²⁰⁴Pb in the i13/2–p3/2–f5/2–p1/2 shell model with a surface delta force

²⁰⁴Pb is modelled as 22 neutrons outside an inert ¹⁸²Pb core, in the finite basis of the orbits 0i13/2, 2p3/2, 1f5/2 and 2p1/2 at ε = 0, 0.7, 1 and 1.6 MeV. They interact only through the surface delta force −4πA δ(Ω₁₂), with all radial integrals set to 1 and A = 0.15 MeV. Bound the ground-state energy E, the lowest of 1,004 levels.

After allowing for any numerical error, bounds are rounded outwards (lower ones down, upper ones up). Gaps come from the printed numbers.

Some diagonal elements of the interaction V, in MeV:
p3/2–p3/2, J = 0, 2: −0.30, −0.06
p3/2–f5/2, J = 1…4: 0, −0.05, 0, −0.17
p3/2–p1/2, J = 1, 2: 0, −0.12
f5/2–f5/2, J = 0, 2, 4: −0.45, −0.10, −0.04
f5/2–p1/2, J = 2, 3: −0.18, 0
p1/2–p1/2, J = 0: −0.15
Between J = 0 pairs in i13/2, p3/2, f5/2, p1/2, V ≈ [−1.05, −0.56, −0.69, −0.40; −0.56, −0.30, −0.37, −0.21; −0.69, −0.37, −0.45, −0.26; −0.40, −0.21, −0.26, −0.15].

Average over all determinants of (i13/2)¹⁴ (p3/2)⁴ (f5/2)⁴. Pair counts times means of the unrounded V are 91·(−0.080769) for i13/2–i13/2, 56·(−0.075000) for i13/2–p3/2, 56·(−0.075000) for i13/2–f5/2, 6·(−0.100000) for p3/2–p3/2, 16·(−0.075000) for p3/2–f5/2 and 6·(−0.090000) for f5/2–f5/2. With Σε = 6.8, this centroid gives E ≤ −11.28.

H is the sum over 231 pairs of V + (ε₁ + ε₂)/21, whose lowest eigenvalues are at least −1.908 (J = 0⁺), −0.708 (J = 2⁺), −0.309 (J = 4⁺), −0.274 (J = 5⁻), −0.263 (J = 7⁻), −0.187 (J = 9⁻), −0.091 (J = 6⁺), −0.063 (J = 8⁺) and −0.043 (J = 10⁺). So E ≥ 231·(−1.908) ≥ −440.75. By Yang's bound one pair state holds at most 22·6/(2·26) = 33/13 pairs, so filling the multiplets gives E ≥ (33/13)·(−1.908) + (165/13)·(−0.708) + (297/13)·(−0.309) + (363/13)·(−0.274) + (495/13)·(−0.263) + (627/13)·(−0.187) + 33·(−0.091) + (561/13)·(−0.063) + (33/13)·(−0.043) ≥ −53.41.

Minimizing ⟨H⟩ over two-body density matrices that obey necessary conditions gives a lower bound. Coupled to good angular momentum, the matrix has 67 entries. D, Q and G require ⟨O†O⟩ ≥ 0 for O = aa, a†a† and a†a, and T1 and T2 require ⟨O†O + OO†⟩ ≥ 0 for a†a†a† and a†a†a, in blocks labelled by the rank and parity of O. Where a row's optimum clearly violates a block not yet imposed, one is named.
conditions | blocks, largest size | E ≥ | gap | violated eigenvalue | time
D | 15, 6 | −440.6027 | 33617% | G(1⁺): −18 | 30 ms
DQ | 30, 6 | −19.5404 | 549% | G(1⁺): −0.70 | 50 ms
DG | 35, 9 | −12.7725 | 17% | Q(0⁺): −0.57 | 90 ms
DQG | 50, 9 | −12.5792 | 2.0% | T2(5/2⁻): −0.019 | 0.1 s
+T1 | 80, 16 | −12.5792 | 2.0% | T2(5/2⁻): −0.019 | 0.3 s
+T2 | 115, 50 | −12.5580 | 0.37% | – | 1 s
From above, Hartree–Fock (0.2 s) gives −11.4541, seniority 0 (9 states, 7 ms) gives −12.5485 and diagonalization in the better parity sector (534 states, 0.2 s) gives −12.5533. So −12.5580 ≤ E ≤ −12.5533 MeV, with the lower bound from the +T2 row, whose own certificate isn't printed. Gaps to that upper bound are shares of 1.2733 MeV, the trial state's gain below the centroid.

In the trial state, the DQG certificate's squares make up its gap of 0.0259 MeV (Q 61%, G 39%). Of its 20 G blocks, these matter most. Listed, from unrounded values, are the lowest eigenvalue at the DQ optimum, the MeV lost if the block is dropped, its squares' value in the trial state, and the main transitions in its leading square.
block | eigenvalue | loss | value | transitions
(1⁺) | −0.70 | 0.61 | <0.001 | 95% i13/2→i13/2
(3⁺) | −0.53 | 0.12 | 0.001 | 97% i13/2→i13/2
(2⁺) | −0.53 | 0.0071 | 0.004 | 50% p1/2→f5/2, 37% p1/2→p3/2, 6% f5/2→p1/2

The orbits' occupations (uncertified), and the number of pairs in the fullest J = 0 state, with I the total spin:
optimum | i13/2 | p3/2 | f5/2 | p1/2 | pairs | ⟨I²⟩
DQ | 12.56 | 3.36 | 4.79 | 1.30 | 6.63 | −167.8
DQG | 13.48 | 3.57 | 4.47 | 0.49 | 2.02 | 0.0
+T1 | 13.48 | 3.57 | 4.47 | 0.49 | 2.02 | 0.0
+T2 | 13.49 | 3.54 | 4.48 | 0.48 | 2.01 | 0.1
Hartree–Fock | 14.00 | 3.92 | 4.02 | 0.06 | 1.00 | 7.5
seniority 0 | 13.48 | 3.54 | 4.50 | 0.49 | 2.02 | 0
diagonalization | 13.49 | 3.54 | 4.49 | 0.48 | 2.02 | 0

The lowest level of each of these spins, with the same H, has these two lower bounds and upper bound:
I | DQG | +T2 | E ≤
0 | −12.58 | −12.56 | −12.55
2 | −12.55 | −12.52 | −11.74
4 | −12.47 | −12.39 | −11.51
6 | −12.30 | −12.16 | −10.47
8 | −11.99 | −11.79 | −10.46
10 | −11.57 | −11.29 | −9.93
Above the I = 0 level, I = 2 lies at 0.03 to 0.82, I = 4 lies at 0.16 to 1.05 and I = 6 lies at 0.39 to 2.09 MeV, and I = 8 and 10 lie above it too.